A moment hierarchy for spins 3/2 on a ring of 28

All 28 sites have spin s = 3/2. H = Σ J Sᵢ·Sⱼ over 28 bonds:
J = 1 on the path 1–2–…–28, 1–28
It has 7.2×10¹⁶ states and 56 site symmetries. Enclose its ground-state energy E₀.

Bounds are rounded outwards (lower ones down, upper ones up). Gaps and percentages come from the printed bounds.

Luttinger–Tisza. The matrix J has det(x − J) = x²(x + 2)(x − 2)(x³ − x² − 2x + 1)²(x³ + x² − 2x − 1)²(x⁶ − 7x⁴ + 14x² − 7)². Its lowest eigenvalue is −2, so J + μ ⪰ 0 for μ = 2. Then H + ½Σ μSᵢ² is a sum of squares, and E₀ ≥ −½Σ μ s(s+1) = −½(28×2×3.75) ≥ −105.000. With s² instead, unentangled states have ⟨H⟩ ≥ −63.000.

Or split H into solvable pieces and their symmetry images, and add up the minima. S(A) sums the spins on the sites A:
  0.5 S₁·S(2,28) ≥ −0.5×(3/2)×(3 + 1) = −3 [28 images]
Pairs in several pieces get their full J: 2×0.5 = 1 on 1–2 (and pairs equivalent by symmetry). So E₀ ≥ −28×3 = −84. Luttinger–Tisza's optimum would make 0.5 S₁·S(2,28) ≈ −3.75, below its minimum.

Matrix-product states of spin 0 keeping 10, 30, 100 and 300 multiplets (30 s) certify E₀ ≤ −79.000, −79.251, −79.267 and −79.266. From below, minimize ⟨H⟩ over moments that obey ⟨O†O⟩ ≥ 0 for O in a growing span of operators, and two commutator conditions that any ground state meets. Quadratics are Sᵢ·Sⱼ, Sᵢ×Sⱼ and the symmetric traceless tensors SᵢᵃSⱼᵇ (also with i = j). Gaps are relative to the best trial energy, −79.267:
  the identity and the 28 spins, which is Luttinger–Tisza with the best μ (14 moments, <0.1 s): E₀ ≥ −105.000, gap 32%
  + quadratics on the 28 bonds (81 moments, 0.1 s): E₀ ≥ −80.955, gap 2.1%
  + quadratics on 56 pairs within distance 2 (168 moments, 0.2 s): E₀ ≥ −80.642, gap 1.7%
  + quadratics on all 378 pairs (1442 moments, 15 s): E₀ ≥ −79.978, gap 0.90%
  + ⟨[H, Sᵢ·Sⱼ×Sₖ]⟩ = 0 (1442 moments, 13 s): E₀ ≥ −79.926, gap 0.83%
  + ⟨[O†, [H, O]]⟩ ≥ 0 (1442 moments, 33 s): E₀ ≥ −79.794, gap 0.66%
  + Sᵢ(Sⱼ·Sₖ) and Sᵢ·Sⱼ×Sₖ on connected sites (1695 moments, 27 s): E₀ ≥ −79.491, gap 0.28%
So −2.8390 ≤ E₀/28 ≤ −2.8309. Entanglement gains at least −63 + 79.267 = 16.267, and the enclosure's width, 0.224, is 1.4% of that.

The quadratics gain 25.022 in reaching −79.978. That bound falls to −81.261 (5% of the gain lost) without Sᵢ·Sⱼ, falls to −92.831 (51% of the gain lost) without Sᵢ×Sⱼ and falls to −79.986 (under 1% of the gain lost) without the tensors.

Uncertified mean ⟨Sᵢ·Sⱼ⟩ in the last relaxation (trial state in brackets), for 280 of the 378 pairs:
  distance 1: −2.84 (−2.83) on 28 pairs like 1–2
  distance 2: 1.86 (1.88) on 28 pairs like 1–3
  distance 3: −1.58 (−1.62) on 28 pairs like 1–4
  distance 4: 1.32 (1.37) on 28 pairs like 1–5
  distance 5: −1.17 (−1.25) on 28 pairs like 1–6
  distance 6: 1.04 (1.12) on 28 pairs like 1–7
  distance 7: −0.96 (−1.05) on 28 pairs like 1–8
  distance 8: 0.88 (0.98) on 28 pairs like 1–9
  distance 9: −0.83 (−0.94) on 28 pairs like 1–10
  distance 10: 0.79 (0.89) on 28 pairs like 1–11
The pieces' gap of 6.0% arises as the trial state's unrounded correlations give 0.5 S₁·S(2,28) ≈ −2.83 against −3.

With ⟨H⟩ at most the trial energy, quadratics and commutators certify that in any ground state ⟨Sᵢ·Sⱼ⟩, averaged over the 28 pairs like 1–3, is in [1.73, 1.96], out of [−3.75, 2.25]. Likewise S(S+1) ≤ 7, so the total spin is at most 2. As no loop is frustrated, Lieb–Mattis does better, and gives exactly 0.